Bounds along a uniform stretch of BHeH⁶⁺ (line)

Two electrons move in the continuum around fixed nuclei: B, H and He lie on a line in that order, with spacing R. In atomic units Ĥ = h₁ + h₂ + 1/r₁₂ + 12/R, with h = −∇²/2 − 5/r_B − 1/r_H − 2/r_He, and the last term of Ĥ is the Coulomb energy among the centres. A third electron is also added, with its own h and repulsions. The point group is C∞v, of whose rotations about the z axis only multiples of 45° are used to sort the states. Enclose the lowest singlet, triplet, doublet and quartet at R = 0.6, 1 and 1.5, and the two-electron levels between those sizes.

Bounds are rounded outwards (lower ones down, upper ones up), with a²L rounded down and the tangents' coefficients up. Gaps come from the printed numbers.

Certified lower bounds on the lowest few levels of h are:

R | 1σ | 2σ | 1π | 3σ
0.6 | −15.890 | −8.184 | −5.801 | −5.133
1 | −14.513 | −6.401 | −4.959 | −4.904
1.5 | −13.836 | −5.140 | −4.407 | −4.360

The electrons' repulsion is positive, so filling those levels gives a lower bound, called bare. Bazley's bound restores part of the repulsion, by the Cauchy–Schwarz inequality 1/r₁₂ ≥ (Q r₁₂ Q)⁻¹ on a set Q of orbital pairs. Correlated Gaussians give the upper bound. If that lies below Bazley's bound ρ on the next level of the same symmetry (or a later one, if several are treated together), their residual, weighted by the inverse kinetic energy, gives a third lower bound (Temple and Lehmann). The lowest singlet has no node and so is totally symmetric, while for other spins the lower bounds are taken over every symmetry and Gaussians are tried in the likeliest. The leading configurations' weights are uncertified. These first tables omit the Coulomb energy among the centres, and give in brackets the gap to the upper bound as a share of the trial function's mean electron repulsion W.

R | lowest singlet found | W | bare | Bazley | ρ | best enclosure
0.6 | ¹Σ⁺ (1σ)² 98% | 2.791 | −31.780 | −29.095 (9.7%) | −22.83 | [−28.8237784, −28.8237679] (0.00038%)
1 | ¹Σ⁺ (1σ)² 98% | 2.806 | −29.026 | −26.347 (10%) | −20.015 | [−26.0564443, −26.0564262] (0.00065%)
1.5 | ¹Σ⁺ (1σ)² 98% | 2.813 | −27.672 | −24.908 (7.3%) | −18.172 | [−24.7024293, −24.7024179] (0.00041%)

R | lowest triplet found | W | bare | Bazley | ρ | best enclosure
0.6 | ³Σ⁺ 1σ 2σ 99% | 1.057 | −24.074 | −22.993 (1.8%) | −19.981 | [−22.974576, −22.974425] (0.014%)
1 | ³Σ⁺ 1σ 2σ 96%, 1σ 3σ 3% | 0.783 | −20.914 | −20.073 (1.5%) | −18.645 | [−20.061768, −20.061411] (0.046%)
1.5 | ³Σ⁺ 1σ 2σ 84%, 1σ 3σ 15% | 0.637 | −18.976 | −18.208 (0.87%) | −17.672 | [−18.20379, −18.20248] (0.21%)

R | lowest doublet found | W | bare | Bazley | ρ | best enclosure
0.6 | ²Σ⁺ | 4.856 | −39.964 | −35.103 (6.4%) | −32.21 | [−34.8024, −34.7914] (0.23%)
1 | ²Σ⁺ | 4.177 | −35.427 | −31.158 (7.3%) | −29.652 | [−30.8658, −30.8541] (0.28%)
1.5 | ²Σ⁺ | 3.701 | −32.812 | −28.748 (5.7%) | −28.082 | [−28.5595, −28.5362] (0.63%)

R | lowest quartet found | W | bare | Bazley | ρ | best enclosure
0.6 | ⁴Π | 2.949 | −29.875 | −26.793 (1.9%) | −25.145 | [−26.793, −26.736] (1.9%)
1 | ⁴Σ⁺ | 2.271 | −25.873 | −23.506 (2.2%) | −23.105 | [−23.506, −23.455] (2.2%)
1.5 | ⁴Σ⁺ | 1.736 | −23.383 | −21.545 (1.3%) | −20.977 | [−21.545, −21.5231] (1.3%)

The other symmetries are above −26.424 at R = 0.6 and above −23.320 at 1, so ⁴Π and ⁴Σ⁺ cross between those sizes.

R | triplet − singlet with Bazley's bounds | with the best
0.6 | [5.8307679, 6.120575] | [5.8491919, 5.8493534]
1 | [5.9834262, 6.285589] | [5.9946582, 5.9950333]
1.5 | [6.4944179, 6.70552] | [6.4986279, 6.4999493]

Scaling lengths by R turns R²Ĥ into a kinetic energy plus R times a fixed potential, so for the total energy R²E is concave. At each size a, adding the centres' unrounded energy gives totals L ≤ E ≤ U. Chords of a²L bound R²E from below, and the trial function, of kinetic energy T, gives the tangent a²T + a(U − T)R from above. U is raised by 0.0001, which covers the rounding of T for R ≥ a/2.

a | singlet [L, U] | T | a²L | tangent | halfway to the next size
0.6 | [−8.8238, −8.8236] | 21.8831 | −3.1766 | 7.8780 − 18.4240R | E(0.8) ∈ [−13.5, −10.7]
1 | [−14.0565, −14.0563] | 21.9574 | −14.0565 | 21.9574 − 36.0137R | E(1.25) ∈ [−16.6, −14.7]
1.5 | [−16.7025, −16.7023] | 22.0157 | −37.5807 | 49.5354 − 58.0770R | —

a | triplet [L, U] | T | a²L | tangent | halfway to the next size
0.6 | [−2.9746, −2.9743] | 16.8434 | −1.0709 | 6.0637 − 11.8906R | E(0.8) ∈ [−7.2, −5.4]
1 | [−8.0618, −8.0613] | 14.9252 | −8.0618 | 14.9252 − 22.9865R | E(1.25) ∈ [−10.0, −8.8]
1.5 | [−10.2038, −10.2023] | 14.1881 | −22.9586 | 31.9233 − 36.5856R | —